Temple's bound for H₁₀⁹⁺ as a pentagon with spokes

Nuclei 1–5 (charge 1) are at height z = 0, 0.68 from the z axis, at azimuths 0°, 72°, …, 288°; nuclei 6–10 (charge 1) are at height z = 0, 1.48 from the z axis, at azimuths 0°, 72°, …, 288°. They are held fixed. An electron in ℝ³, at distances r₁, …, r₁₀ from them, has H = −½Δ − 1/r₁ − … − 1/r₁₀ in atomic units. We enclose its ground energy E from a trial function's mean ⟨H⟩ and variance σ².

Bounds are rounded outwards (lower ones down, upper ones up), and gaps come from the printed numbers. Each basis's ⟨H⟩ and Eckart's numerator are rounded up, and ρ and Eckart's denominator down.

The point group D₅h makes the sites within {1–5} and {6–10} equivalent. The distances, which the sums use unrounded, are
site | to 1–5 | to 6–10 | others' charge/distance, summed | ⟨H⟩ in its 1s orbital
1 | 0.799 (×2), 1.29 (×2) | 0.8, 1.43 (×2), 2.07 (×2) | 7.67 | −6.29
6 | 0.8, 1.43 (×2), 2.07 (×2) | 1.74 (×2), 2.82 (×2) | 5.48 | −5.17

The ground state has no node, so the group leaves it unchanged, and all trial functions below are invariant too. If ρ is at most the next level of that symmetry, then ⟨(H−E)(H−ρ)⟩ ≥ 0, so E ≥ ⟨H⟩ − σ²/(ρ − ⟨H⟩) once ⟨H⟩ < ρ. Birman–Schwinger with N Sturmian shells on each of the 10 sites and a bounded tail certifies these floors under the first three such levels:
N | lowest | second | third | time
2 | −9.76 | −8.11 | −6.50 | 30 ms
4 | −8.28 | −5.21 | −3.97 | 20 ms
6 | −8.20 | −4.95 | −3.81 | 30 ms
8 | −8.19 | −4.92 | −3.79 | 50 ms
12 | −8.18 | −4.91 | −3.79 | 0.2 s
19 | −8.177 | −4.902 | −3.781 | 3.4 s
So take ρ = −4.91.

As a first trial function u, add up
10e^(−1.5rᵢ²) + 6e^(−10rᵢ²) for i = 1–5;
2e^(−10rᵢ²) for i = 6–10.
With T = −½Δ and V = T − H, normalized u has ⟨T⟩ = 1.71, ⟨V⟩ = 9.85, ‖Tu‖² = 7.38, 2⟨Tu,Vu⟩ = 41.95 and ⟨V²⟩ = 102.19. So ⟨H⟩ is in [−8.14, −8.13] and σ² = ‖Hu‖² − ⟨H⟩² ≈ 7.38 − 41.95 + 102.19 − 66.13, from unrounded integrals, is at most 1.49, which gives E ≥ −8.14 − 1.49/3.22 ≥ −8.61.

Now give each site Gaussians with exponents 0.08×2.5ʲ, j = 0–31 for s, 1–10 for p, 1–6 for d and 2–4 for f, and keep their combinations of that symmetry; the interval integrals take 44 s. Temple uses the Ritz vector, and Lehmann's bound is Temple's maximized over the basis, which grows in j or in angular momentum, whichever gives the smaller σ². The split is the percentage of σ² within 0.06 of a site, from 0.06 to 0.6, and beyond 0.6 (uncertified).
basis | size | ⟨H⟩ | σ² ≤ | split | Temple | Lehmann | its gap/(−E)
s, j≤3 | 8 | −8.060 | 2.41 | 33/52/15 | −8.83 | −8.71 | 8.0%
s, j≤6 | 14 | −8.145 | 1.05 | 67/26/7 | −8.47 | −8.41 | 3.2%
s, j≤10 | 22 | −8.1473 | 0.384 | 37/45/18 | −8.266 | −8.233 | 1.0%
sp, j≤10 | 42 | −8.1748 | 0.167 | 86/10/4 | −8.226 | −8.222 | 0.58%
sp, j≤15 | 52 | −8.17487 | 0.0386 | 42/41/17 | −8.1867 | −8.1843 | 0.12%
spd, j≤15 | 76 | −8.17578 | 0.0154 | 98/1/1 | −8.1805 | −8.1804 | 0.057%
spd, j≤20 | 86 | −8.175788 | 0.00182 | 85/10/5 | −8.17635 | −8.17632 | 0.0065%
spd, j≤25 | 96 | −8.175788 | 0.000477 | 41/38/21 | −8.17594 | −8.17591 | 0.0015%
spdf, j≤25 | 108 | −8.1757928 | 0.000302 | 55/36/9 | −8.175886 | −8.175878 | 0.0010%
spdf, j≤31 | 120 | −8.1757928 | 0.000161 | 16/67/17 | −8.175843 | −8.175835 | 0.00052%
In the last row Temple's bound is 0.000161/3.27 ≈ 4.9×10⁻⁵ under ⟨H⟩, and beats the Sturmian floor −8.177.

Raising the top exponent from 74506 to 7.3×10⁶ divides σ² by 8.5 and lifts Temple's bound by 0.0042, while the unrounded ⟨H⟩ moves by 8×10⁻⁹. A missing cusp costs variance in proportion to (charge × ψ)² at the site. The best ψ has |ψ| = 0.66 at {1–5} and |ψ| = 0.16 at {6–10}, which, counting every site, predicts shares of 94% and 6%; within 0.06 of the sites, the row spd, j≤15 has 95% and 5%. In the row s, j≤10, Lehmann's vector cuts Temple's error, measured from −8.1757928, 1.6-fold although only 94% of it is the wanted state; 6% is the last row's second Ritz state, at −4.90.

Leaving out some of the 120 functions moves the two unrounded bounds as follows:
left out | ⟨H⟩ rises by | Lehmann falls by
j>10 | 7.2×10⁻⁶ | 0.042
exponents up to 0.2 | 1.1×10⁻⁶ | 3.7×10⁻⁶
p | 0.00027 | 0.0021
d | 9.5×10⁻⁵ | 0.0010
f | 3.9×10⁻⁶ | 2.9×10⁻⁵
those on {1–5} | 0.11 | 0.26
those on {6–10} | 0.0016 | 0.0022

With ρ = −8.11 from N = 2, Temple's last gap would be 0.0024 in place of 4.9×10⁻⁵. Ignoring symmetry, ρ couldn't exceed the first excited level, about −6.51 (uncertified), which would widen the gap at least 1.9-fold. Lehmann's method with two levels under ρ = −3.79 gives E ≥ −8.175824. Its floor for the second level of this symmetry, with the second Ritz value, puts that level in [−4.901209, −4.901114], which is [3.27458, 3.27471] above E. By Eckart's inequality, at most (⟨H⟩ − E)/(ρ − E) ≤ 3.2×10⁻⁵/3.26 ≤ 9.9×10⁻⁶ of the last Ritz vector's squared norm lies outside the true state. Altogether −8.175824 ≤ E ≤ −8.1757928.